Conditions for an energy difference from 2-RDM bounds: 6 electrons in 6 orbitals of propionitrile with its C3–N bond stretched to 1.35 Å

Propionitrile (C₃H₅N, SMILES CCC#N, with its heavy atoms numbered from the left), with its C3–N bond stretched from 1.14 to 1.35 Å. Its heavy atoms lie in the xy plane. We keep 6 electrons in 6 localized RHF/6-31G orbitals, and freeze the other 24. Filled in the mean field: 1 = sp(N), 2 = π(C3–N), 3 = πz(C3–N). Empty: 4 = πz*(C3–N), 5 = π*(C3–N), 6 = σ*(C3–N).

H = Σ h_pq E_pq + ½ Σ (pq|rs)(E_pq E_rs − δ_qr E_ps), where E_pq = a_p†a_q + b_p†b_q, and a and b annihilate up and down electrons. Our bounds are for this finite model, defined by these rounded integrals, with h_pq = h_qp, (pq|rs) = (qp|rs) = (rs|pq) and all others zero. All energies are in millihartree.
h11 = −3256, h22 = −2685, h33 = −2687, h44 = −2388, h55 = −2395, h66 = −2357, h16 = 23, h25 = 427, h34 = 427, h56 = −1
(11|11) = 757, (11|22) = 477, (11|33) = 478, (11|44) = 471, (11|55) = 472, (11|66) = 529, (22|22) = 486, (22|33) = 448, (22|44) = 457, (22|55) = 494, (22|66) = 533, (33|33) = 487, (33|44) = 493, (33|55) = 458, (33|66) = 533, (44|44) = 529, (44|55) = 488, (44|66) = 554, (55|55) = 530, (55|66) = 555, (66|66) = 714
(12|12) = 55, (13|13) = 55, (14|14) = 58, (15|15) = 59, (16|16) = 46, (23|23) = 19, (24|24) = 15, (25|25) = 161, (26|26) = 30, (34|34) = 160, (35|35) = 15, (36|36) = 30, (45|45) = 21, (46|46) = 43, (56|56) = 43
(11|16) = 63, (11|25) = −183, (11|34) = −183, (22|16) = −28, (22|25) = −43, (22|34) = −38, (33|16) = −28, (33|25) = −38, (33|34) = −44, (44|16) = −31, (44|25) = −8, (44|34) = −7, (55|16) = −31, (55|25) = −8, (55|34) = −9, (66|16) = −48, (66|25) = −39, (66|34) = −39
(12|15) = −55, (12|26) = −14, (12|56) = 15, (13|14) = −55, (13|36) = −14, (13|46) = 15, (14|36) = 8, (14|46) = −22, (15|26) = 8, (15|56) = −23, (16|25) = −24, (16|34) = −24, (23|24) = −3, (23|35) = −3, (23|45) = 18, (24|35) = 15, (24|45) = 1, (25|34) = 130, (26|56) = 1, (36|46) = 1

Let Δ be the energy of the lowest doublet with 5 electrons less that of the lowest singlet with 6, which is an ionization energy within these orbitals. The difference of two lower bounds only estimates Δ. A rigorous window takes each lower bound against the other state's upper bound, so its width is the sum of the two gaps. Which conditions narrow it? The variational 2-RDM (two-electron reduced density matrix) lower bound, or bootstrap, is a semidefinite program. Its unknowns are the one- and two-body moments (expectation values), and it minimizes ⟨H⟩ under conditions that the true state meets. The moments that it finds, the minimizer, need not be those of any state. They can be taken real, and averaged over spin rotations and the changes of orbitals' signs that leave H unchanged. For an open shell, averaging over rotations makes the program smaller but the bound weaker. We start with the sum rules ⟨N⟩ = 6, ⟨E_pq N⟩ = 6⟨E_pq⟩ and ⟨S²⟩ = 0 for the singlet, or ⟨N⟩ = 5, ⟨E_pq N⟩ = 5⟨E_pq⟩ and ⟨S²⟩ = ¾ for the doublet, and with ⟨O†O⟩ ≥ 0 for every O that removes two electrons (the P condition), adds two (Q) or moves one (G). At each step we try further conditions, going on to larger ones, up to a limit, if none gains much. We shortlist them by their results, and from that list keep for both states the cheapest that narrows the window at least half as much as the best. Where a cost differs between the states we give the larger.

For orbital 1, say, α1 = a1†a1, β1 = b1†b1, α1′ = 1 − α1, n1 = E11, m1 = 2 − n1, q1 = n1 − 1, S1 is its spin, and z1, s1 and d1 project on zero, single and double occupation. Numbers are computed in floating point unless they are called proved. Proved bounds are rounded outwards. Unproved energies and gains can be off by 1 in their last digit, as we round them so that they add up. Working uses the printed numbers, an expectation value given without working uses the unrounded moments, and a 0 may be a small number rounded.

The upper bounds come from trial states. Their main configurations are given as the number of electrons in each orbital, with their weights rounded down.
With 6 electrons, the lowest singlet eigenvector is at −10280.528, with 222000 90.4%, 211110 3.1%, 202020 2.7%, 220200 2.6%, 200220 0.38%, 022020 0.12%.
With 5 electrons, the lowest doublet eigenvector is at −9830.781, with 221000 91.4%, 201020 3.3%, 210110 2.6%, 220100 0.57%, 022100 0.37%, 200120 0.32%.
They put Δ at 449.747.

Step 1. P, Q and G leave gaps of 6.527 and 19.994. So the difference of the two lower bounds has an error of −13.467, and the window on Δ has width 26.521.

We look at the singlet. We show a few of the moments, rounded, in units of 10⁻⁴. We mostly pick ones that differ a lot from the trial state's, or that a test below depends on.
moment | meaning | trial state | minimizer
m2 | holes in π(C3–N) | 965 | 1063
m3 | holes in πz(C3–N) | 954 | 1053
z1 | sp(N) empty | 30 | 43
S1·S2 | spin correlation of sp(N) and π(C3–N) | 2 | 9
S2·S3 | spin correlation of π(C3–N) and πz(C3–N) | −130 | −172
E52² | a pair from π(C3–N) to π*(C3–N) | −3350 | −3542
E52E43 | electrons from π(C3–N) to π*(C3–N) and from πz(C3–N) to πz*(C3–N) | −3292 | −3710
Against the trial state, the minimizer changes the terms of H that move no electrons by +9.65. Among the others, it saves most on moving two electrons from π(C3–N) and πz(C3–N) to πz*(C3–N) and π*(C3–N) (−10.46).

To find the numbered tests, we scan thousands of simple inequalities at the minimizer, and pick a few that it breaks, favouring short ones with a large estimated gain.

(1) The spin of π(C3–N) can couple to sp(N) only while that holds one electron, and S1·S2 is −¾ in a singlet and ¼ in a triplet. So S1·S2 ≤ ¼ s1.
⟨¼ s1 − S1·S2⟩ = ¼(3) − 9 = −8.25, which is impossible. The trial state gives 2. Mixing in 8.25/10.25 ≈ 80% of the trial state would repair it, so alone it can close at most that much of the gap.

We look at the doublet. The unit is now 10⁻³.
moment | meaning | trial state | minimizer
n5 | electrons in π*(C3–N) | 107 | 85
q3 | excess electrons in πz(C3–N) | −32 | 408
s3 | πz(C3–N) singly occupied | 959 | 558
m1n5 | holes in sp(N) times electrons in π*(C3–N) | 9 | 84
E43² | a pair from πz(C3–N) to πz*(C3–N) | 0 | −210
Against the trial state, the minimizer changes the terms of H that move no electrons by +26.49. Among the others, it saves most on moving a pair from πz(C3–N) to πz*(C3–N) (−33.52), then two electrons from π(C3–N) and πz(C3–N) to πz*(C3–N) and π*(C3–N) (−17.82).

(2) X = β1′ + α2′ + β2′ − α5 − β5 takes integer values, so X(X − 1) ≥ 0.
⟨½X(X − 1)⟩ = ⟨α5 + β5 + β1′α2′ + β1′β2′ − β1′α5 − β1′β5 + α2′β2′ − α2′α5 − β2′α5 − α2′β5 − β2′β5 + α5β5⟩ = 43 + 43 + 15 + 17 − 20 − 22 + 20 − 43 − 32 − 32 − 43 + 34 = −20, which is impossible. The trial state gives 1.8.

(3) X = m2 − n5, or 2 less the electrons in π(C3–N) and π*(C3–N), takes integer values, so X² ≥ X.
⟨X⟩ = ⟨m2 − n5⟩ = 521 − 85 = 436
⟨X²⟩ = ⟨m2 + n5 + 2 z2 + 2 d5 − 2 m2n5⟩ = 521 + 85 + 2(20) + 2(34) − 2(149) = 416
⟨½X(X − 1)⟩ = ½(416) − ½(436) = −10, which is impossible. The trial state gives 4.5.

Erdahl's T1 condition is ⟨O†O + OO†⟩ ≥ 0 for any sum O of products of three annihilators. The three-body terms cancel. T2 is like T1, but for products of a creator followed by two annihilators. T2′ extends T2 by letting each of its two squares add its own single annihilators, on any of the same orbitals, to O. Braces limit O to some orbitals. Three sets in braces give the orbitals for each of O's three factors. We can ask that a few orbitals have a positive reduced density matrix, with only the electron numbers and spins that the other orbitals can complete. Its higher moments are new unknowns, shared with any other condition on those orbitals.
A condition's cost is its number of Lagrange multipliers: one for an equation or inequality, and r(r + 1)/2 for each spin block with r rows, which makes 2034 for P, Q and G. Its gain is the rise in the bound when we add it and solve again.
To search for good orbitals for a type of condition, we estimate the gains of many choices for one state, solve with up to three of the most promising, and list the best for that state. Other candidates may just take the orbitals of a numbered test. In all we solve with 33 conditions, and list 12. From a long list like this one we also drop some at random, but never the best of all for that state.
condition | cost | singlet's gain | doublet's gain | error | width
(1) alone | 1 | 0.072 | 0.002 | −13.537 | 26.447
density matrix of {1,2} | 15 | 0.072 | 0.004 | −13.535 | 26.445
density matrix of {2,5} | 15 | 0.000 | 0.159 | −13.308 | 26.362
T2 on {3,4,5}†{2}{5} | 27 | 0.198 | 0.236 | −13.429 | 26.087
T1 on {1,3,4} | 37 | 0.065 | 1.136 | −12.396 | 25.320
(2) for every choice of orbitals | 60 | 0.001 | 0.526 | −12.942 | 25.994
density matrix of {1,2,5} | 105 | 0.235 | 2.076 | −11.626 | 24.210
T2′ on {4,5}†{2}{4,5} | 115 | 0.320 | 0.146 | −13.641 | 26.055
T1 on {2,3}{2,3,4}{2,3,5} | 115 | 0.450 | 1.454 | −12.463 | 24.617
T2′ on {4,5}†{2,3}{2,3,4} | 321 | 0.268 | 2.416 | −11.319 | 23.837
T2′ on {4,5}†{2,4,5}{2,3,4,5} | 819 | 0.914 | 3.408 | −10.973 | 22.199
T1 on {1,2,3,4,5} | 875 | 1.200 | 6.023 | −8.644 | 19.298
We keep T2′ on {4,5}†{2,4,5}{2,3,4,5}, and the gaps become 5.613 and 16.586.

Step 2. The doublet has the larger gap. The unit is now 10⁻⁴.
moment | meaning | trial state | minimizer
q3 | excess electrons in πz(C3–N) | −323 | 3722
s3 | πz(C3–N) singly occupied | 9593 | 5712
z1 | sp(N) empty | 86 | 202
q3n4 | excess electrons in πz(C3–N) times electrons in πz*(C3–N) | −323 | −755
E43² | a pair from πz(C3–N) to πz*(C3–N) | 0 | −1912

The negative eigenvalues of the whole T1 matrix, over spin orbitals, add up to −2640 in those units, with most weight on products of the orbitals 334 (14%), 225 (14%), 134 (13%) and 125 (10%). Those of T2 add up to −4897, led by 5†34 (8%), 4†25 (7%), 4†34 (5%) and 5†25 (4%).

(4) X = q3 + n4, the electrons in πz(C3–N) and πz*(C3–N) less 1, takes integer values, so X² ≥ X.
⟨X⟩ = ⟨q3 + n4⟩ = 3722 + 850 = 4572
⟨X²⟩ = ⟨1 + n4 − s3 + 2 d4 + 2 q3n4⟩ = 10000 + 850 − 5712 + 2(265) + 2(−755) = 4158
⟨½X(X − 1)⟩ = ½(4158) − ½(4572) = −207, which is impossible. The trial state gives 70. So alone it can close at most 207/277 ≈ 75% of the gap.

(5) This tests the amplitude for moving an electron from πz(C3–N) to πz*(C3–N) with the T2 operators u = b1†a1a3, v = b1†a1a4 and w = b6†a3a6, writing (u,v) for ⟨u†v + vu†⟩.
(u,u) = ⟨α1β1′α3 + α1′β1α3′⟩ = ⟨α1′ − α1′β1′ − α1′α3 + β1′α3⟩ = 234 − 202 − 146 + 126 = 12
(v,v) = ⟨α1β1′α4 + α1′β1α4′⟩ = ⟨α1′ − α1′β1′ − α1′α4 + β1′α4⟩ = 234 − 202 − 149 + 124 = 7
(w,w) = ⟨α3α6β6′ + α3′α6′β6⟩ = ⟨β6 + α3α6 − α3β6 − α6β6⟩ = 46 + 18 − 26 − 29 = 9
(u,v) = ⟨−a4†a3α1′ + a4†a3β1′⟩ = −(−34) + (−66) = −32
(u,w) = ⟨a1†b6†b1a6⟩ = 18
(v,w) = 0
For O = u + v − w, (O,O) = 12 + 7 + 9 + 2(−32) − 2(18) − 2(0) = −72, which is impossible. The trial state gives 37.

Doublet or quartet limits O to that spin.
We solve with 12 conditions, and list 9.
condition | cost | singlet's gain | doublet's gain | error | width
(4) alone | 1 | 0.000 | 0.233 | −10.740 | 21.966
(5) with any coefficients | 6 | 0.090 | 0.086 | −10.977 | 22.023
(4) for every choice of orbitals | 15 | 0.000 | 0.555 | −10.418 | 21.644
density matrices of {1,2,6}, {1,3,4}, {1,3,6} and {1,5,6} | 420 | 0.489 | 2.459 | −9.003 | 19.251
T2 on {1,6}†{1,3,4}{3,4,6} | 484 | 0.479 | 0.745 | −10.707 | 20.975
doublet T2 on {2,3,4}†{4,5}{2,3,4,5} | 666 | 0.126 | 0.627 | −10.472 | 21.446
T2′ on {1,6}†{1,6}{2,3,4} | 673 | 0.534 | 0.777 | −10.730 | 20.888
density matrix of {1,3,4,6} | 860 | 0.940 | 3.766 | −8.147 | 17.493
T1 on {1,2,3,4,5} | 875 | 0.415 | 3.809 | −7.579 | 17.975
We keep the density matrices of {1,2,6}, {1,3,4}, {1,3,6} and {1,5,6}, and the gaps become 5.124 and 14.127.

Step 3. The doublet has the larger gap. The unit is now 10⁻³.
moment | meaning | trial state | minimizer
q3 | excess electrons in πz(C3–N) | −32 | 349
s3 | πz(C3–N) singly occupied | 959 | 578
z1 | sp(N) empty | 9 | 18
m1n5 | holes in sp(N) times electrons in π*(C3–N) | 9 | 49
E43² | a pair from πz(C3–N) to πz*(C3–N) | 0 | −189

(6) This tests the amplitude for moving an electron from sp(N) to σ*(C3–N) with the T2 operators u = b1†a1a5, v = b1†a1a2 and w = b1†a5a6.
(u,u) = ⟨α1β1′α5 + α1′β1α5′⟩ = ⟨α1′ − α1′β1′ − α1′α5 + β1′α5⟩ = 21 − 18 − 13 + 12 = 2
(v,v) = ⟨α1β1′α2 + α1′β1α2′⟩ = ⟨β1′ − α1′β1′ + α1′α2′ − β1′α2′⟩ = 21 − 18 + 10 − 11 = 2
(w,w) = ⟨β1′α5α6 + β1α5′α6′⟩ = ⟨1 − β1′ − α5 − α6 + β1′α5 + β1′α6 + α5α6⟩ = 1000 − 21 − 47 − 5 + 12 + 2 + 2 = 943
(u,v) = ⟨−a5†a2α1′ + a5†a2β1′⟩ = −(−4) + (−6) = −2
(u,w) = ⟨a6†a1 − a6†a1β1′ − a6†a1α5⟩ = −39 − 1 − (−3) = −37
(v,w) = ⟨a5†a6†a2a1⟩ = −22
For O = 17u + 13v + w, (O,O) = 289(2) + 169(2) + 943 + 442(−2) + 34(−37) + 26(−22) = −855, which is impossible. The trial state gives 458.

(7) X = α1′ + α2′ − α5 takes integer values, so X(X − 1) ≥ 0.
⟨½X(X − 1)⟩ = ⟨α5 + α1′α2′ − α1′α5 − α2′α5⟩ = 47.1 + 10.4 − 12.7 − 47.1 = −2.3, which is impossible. The trial state gives 1.21. So alone it can close at most 2.3/3.51 ≈ 66% of the gap.

We solve with 17 conditions, and list 11.
condition | cost | singlet's gain | doublet's gain | error | width
(7) alone | 1 | 0.000 | 0.213 | −8.790 | 19.038
(6) with any coefficients | 6 | 0.008 | 0.184 | −8.827 | 19.059
T2 on {1}†{1,6}{2,5} | 46 | 0.069 | 0.196 | −8.876 | 18.986
doublet T2 on {3,4}†{2,5}{3,4} | 136 | 0.042 | 0.125 | −8.920 | 19.084
T2′ on {3,4,5}†{2,3,4}{2,3,4} | 675 | 0.200 | 1.323 | −7.880 | 17.728
T2 on {2,3,5}†{4,5}{2,3,4,5} | 786 | 0.220 | 0.350 | −8.873 | 18.681
density matrix of {2,3,4,5} | 860 | 2.395 | 9.847 | −1.551 | 7.009
T1 on {1,2,3,4,5} | 875 | 0.368 | 2.442 | −6.929 | 16.441
doublet T2 on {2,3,5}†{2,3,5}{2,4,5} | 903 | 0.283 | 0.312 | −8.974 | 18.656
quartet T2 on {1,4,5,6}†{1,3,4,5,6}{2,3,4,5,6} | 1830 | 0.747 | 0.719 | −9.031 | 17.785
T2 on {2,3,4,5}†{3,4,5}{2,3,4,5} | 2130 | 0.522 | 0.845 | −8.680 | 17.884
We keep the density matrix of {2,3,4,5}, and the gaps become 2.729 and 4.280.

Step 4. The doublet has the larger gap. The unit is now 10⁻⁵.
moment | meaning | trial state | minimizer
q3 | excess electrons in πz(C3–N) | −3225 | 23983
s3 | πz(C3–N) singly occupied | 95933 | 68741
z1 | sp(N) empty | 855 | 1171
E43² | a pair from πz(C3–N) to πz*(C3–N) | 0 | −10419
E41E64 | electrons from sp(N) to πz*(C3–N) and from πz*(C3–N) to σ*(C3–N) | 399 | 1312

(8) This tests the amplitude for moving an electron from sp(N) to σ*(C3–N) with the T2 operators u = b1†a1a6, v = b4†a1a4 and w = b5†a1a5.
(u,u) = ⟨α1β1′α6 + α1′β1α6′⟩ = ⟨α1′ − α1′β1′ − α1′α6 + β1′α6⟩ = 1464 − 1171 − 560 + 333 = 66
(v,v) = ⟨α1α4β4′ + α1′α4′β4⟩ = ⟨α4 − α1′α4 + α1′β4 − α4β4⟩ = 3250 − 686 + 623 − 1318 = 1869
(w,w) = ⟨α1α5β5′ + α1′α5′β5⟩ = ⟨α5 − α1′α5 + α1′β5 − α5β5⟩ = 4493 − 509 + 447 − 2810 = 1621
(u,v) = ⟨−a6†b4†b1a4⟩ = −366
(u,w) = ⟨−a6†b5†b1a5⟩ = −209
(v,w) = ⟨−a4†b5†b4a5⟩ = −505
For O = 5u + v + w, (O,O) = 25(66) + 1869 + 1621 + 10(−366) + 10(−209) + 2(−505) = −1620, which is impossible. The trial state gives 3079. So alone it can close at most 1620/4699 ≈ 34% of the gap.

We solve with 12 conditions, and list 7.
condition | cost | singlet's gain | doublet's gain | error | width
(8) alone | 1 | 0.000 | 0.042 | −1.509 | 6.967
(8) with any coefficients | 6 | 0.000 | 0.045 | −1.506 | 6.964
T1 on {1,6}{1,6}{2,3,4,5} | 146 | 0.036 | 0.345 | −1.242 | 6.628
T2 on {1,6}†{1,6}{2,3,4,5} | 664 | 0.354 | 0.854 | −1.051 | 5.801
T1 on {1,3,4,5,6} | 875 | 0.134 | 0.192 | −1.493 | 6.683
density matrices of {1,2,5,6} and {1,3,4,6} | 1720 | 1.154 | 2.355 | −0.350 | 3.500
T2 on {1,3,4,6}†{1,3,6}{1,4,6} | 1896 | 0.407 | 0.727 | −1.231 | 5.875
We keep the density matrices of {1,2,5,6} and {1,3,4,6}, and the gaps become 1.575 and 1.925.

Step 5. The doublet has the larger gap. The unit is now 10⁻⁴.
moment | meaning | trial state | minimizer
m2 | holes in π(C3–N) | 1057 | 1897
q3 | excess electrons in πz(C3–N) | −323 | 540
s3 | πz(C3–N) singly occupied | 9593 | 8752
E52 | an electron from π(C3–N) to π*(C3–N) | −401 | −447
E43² | a pair from πz(C3–N) to πz*(C3–N) | 0 | −321

We solve with 10 conditions, and list 8.
condition | cost | singlet's gain | doublet's gain | error | width
density matrices of {1,2,3}, {1,2,4}, {1,3,5} and {1,4,5} | 420 | 0.000 | 0.000 | −0.350 | 3.500
T2′ on {1,2,6}†{1,6}{3,4} | 673 | 0.000 | 0.000 | −0.350 | 3.500
T1 on {1,2,5}{1,2,3,4,5}{2,3,4,5,6} | 1960 | 0.041 | 0.000 | −0.391 | 3.459
doublet T2 on {1,2,3,4,5,6}†{1,6}{3,4,6} | 2211 | 0.000 | 0.000 | −0.350 | 3.500
all of T1 | 2695 | 0.061 | 0.002 | −0.409 | 3.437
T2′ on {1,2,3,4} | 2928 | 0.000 | 0.000 | −0.350 | 3.500
T2 on {1,2,4,6}†{1,4,6}{2,3,4,6} | 3906 | 0.000 | 0.000 | −0.350 | 3.500
T2′ on {2,3,4,5,6}†{1,2,6}{1,2,3,4,5} | 11983 | 0.172 | 0.370 | −0.152 | 2.958
We keep T2′ on {2,3,4,5,6}†{1,2,6}{1,2,3,4,5}, and the gaps become 1.403 and 1.555.

For comparison, P, Q and G would leave 4.143 and 11.324 with all of T1 at a cost of 2695, or 1.548 and 3.624 with all of T2′ at a cost of 30201.

For the member of the multiplet with Sz = S, which S₊ annihilates, instead of the average over rotations, P, Q and G alone would cost 5772 and leave an energy gap of 8.373 for the doublet.

For the conditions that we kept, the Lagrange multipliers write H as a constant plus terms with nonnegative expectation values (a sum-of-squares certificate, too long to print). Rounding them and the trial states, checking in exact arithmetic and rounding the result outwards proves −10281.932 ≤ E(singlet) ≤ −10280.528 and −9832.337 ≤ E(doublet) ≤ −9830.781.
So 448.191 ≤ Δ ≤ 451.151.